Electron capture from He⁺ (n = 2) into Mn²⁴⁺ (n = 16)

An electron in ℝ³ has H = −½Δ − 25/r_A − 2/r_B in atomic units, with A and B fixed R apart. In ξ = (r_A+r_B)/R and η = (r_B−r_A)/R, the level 16tσ of MnHe²⁶⁺ has axial angular momentum m = 0, one node in ξ and 14 nodes in η, and 17uσ has one more in η (the names are those of the united atom). How close do their energies E come for 25 ≤ R ≤ 35?

Bounds are rounded outwards (lower ones down, upper ones up). Percentages and the tables' bounds on the gap come from the printed numbers.

A's n = 16 parabolic state with n₁ = 1, n₂ = 14 has E ≈ −1.221 − 2/R − 624/(25R²) − 310.9/R³, and B's n = 2 state with n₂ = 0 has E ≈ −1/2 − 25/R + 75/(2R²) − 75/(2R³). To order 1/R these uncertified curves meet at 23/(369/512) = 31.9, and with all their terms at 28.4. Their combinations have 14 + 0 = 14 or 15 nodes in η.

With E = −2p²/R², 2r_Ar_B(H−E) is the sum of X = −∂(ξ²−1)∂ + p²(ξ²−1) − 27Rξ on ξ > 1 and Y = −∂(1−η²)∂ + p²(1−η²) − 23Rη on |η| < 1. Both levels use X's second eigenvalue α, with Y's 15th or 16th β. Those never coincide, so 16tσ and 17uσ can't cross. As α + β grows with p and vanishes at a level, the level is above a trial energy exactly when α + β > 0 there. On Laguerre and Legendre series, X and Y are diagonal plus a sum of squares. Dropping the squares beyond a cut gives exact floors under α and β, and zeroing the coefficients beyond it gives ceilings.
At R = 28.045 and p = 23.037, 16tσ has α ≤ −671.96 and β ≤ 671.91, so α + β ≤ −0.05, and 17uσ has α ≥ −671.97 and β ≥ 672.02, so α + β ≥ 0.05. In Y, 530.7(1−η²) − 645.0η crests at η = −0.61 with the value 726.7, 54.8 above 16tσ's β ≈ 671.9, so the electron has to tunnel from B to A.

At 28.045, cuts at N Laguerre and L Legendre terms give:
N | L | 16tσ | 17uσ | apart by at least | time
4 | 33 | [−1.95, −1.34] | [−1.70, −1.28] | overlap | 20 ms
5 | 36 | [−1.375, −1.349] | [−1.352, −1.331] | overlap | 20 ms
5 | 39 | [−1.3556, −1.3494] | [−1.3516, −1.3477] | overlap | 20 ms
5 | 42 | [−1.3517, −1.3497] | [−1.3502, −1.3491] | overlap | 30 ms
6 | 42 | [−1.34990, −1.34976] | [−1.34931, −1.34918] | 0.00045 | 20 ms
7 | 46 | [−1.349791, −1.349790] | [−1.349214, −1.349212] | 0.000576 | 30 ms

From 25 to 35 the two trade places. The last column has each one's probability (uncertified) of being on B's side of the crest in Y's potential.
R | 16tσ | 17uσ | gap ≤ | on B
25 | [−1.449, −1.448] | [−1.383, −1.382] | 0.067 | >0.99, 0.01
28 | [−1.3510, −1.3509] | [−1.3498, −1.3497] | 0.0013 | 0.92, 0.08
28.03 | [−1.35012, −1.35011] | [−1.34945, −1.34944] | 0.00068 | 0.74, 0.26
28.045 | [−1.3497904, −1.3497903] | [−1.3492126, −1.3492125] | 0.000578 | 0.51, 0.49
28.07 | [−1.34942, −1.34941] | [−1.34866, −1.34865] | 0.00077 | 0.17, 0.83
28.1 | [−1.3491, −1.3490] | [−1.3479, −1.3478] | 0.0013 | 0.05, 0.95
35 | [−1.31, −1.30] | [−1.19, −1.18] | 0.13 | <0.01, >0.99

A table says nothing between its rows, but the product RE falls as R grows, by the virial theorem. So on a stretch [x, y] the gap is at least (y × 17uσ's floor at y − x × 16tσ's ceiling at x)/y. For instance,
on [32.1, 35], (32.1×1.32 − 35×1.19)/35 ≥ 0.0206;
on [30.5, 32.1], (30.5×1.331 − 32.1×1.246)/32.1 ≥ 0.0186;
on [29.5, 30.5], (29.5×1.338 − 30.5×1.284)/30.5 ≥ 0.0101;
on [28.0478, 28.0553], (28.0478×1.34973 − 28.0553×1.34901)/28.0553 ≥ 0.000359;
on [28.0404, 28.0478], (28.0404×1.34988 − 28.0478×1.34916)/28.0478 ≥ 0.000363;
on [28.0319, 28.0404], (28.0319×1.35007 − 28.0404×1.3493)/28.0404 ≥ 0.000360;
on [25.7, 26.75], (25.7×1.423 − 26.75×1.362)/26.75 ≥ 0.00514;
on [25, 25.7], (25×1.448 − 25.7×1.374)/25.7 ≥ 0.0345.
26 stretches prove a gap of at least 0.000300, 44 stretches (1.5 s) prove 0.000530, and 89 stretches (3.0 s) prove 0.000570. So the least gap is in [0.000570, 0.000578], which fixes it to 1.4%; its top end is 0.12% of He⁺'s n = 2 binding energy.

The slopes of the two series differ by 23/R² − 125/R³ − 820/R⁴ = 0.0223 at R = 28.0. With that, Landau–Zener theory (no bound) gives even odds of capture in one passage at the radial speed π(0.000578)²/(2 ln 2 × 0.0223) = 3.4×10⁻⁵.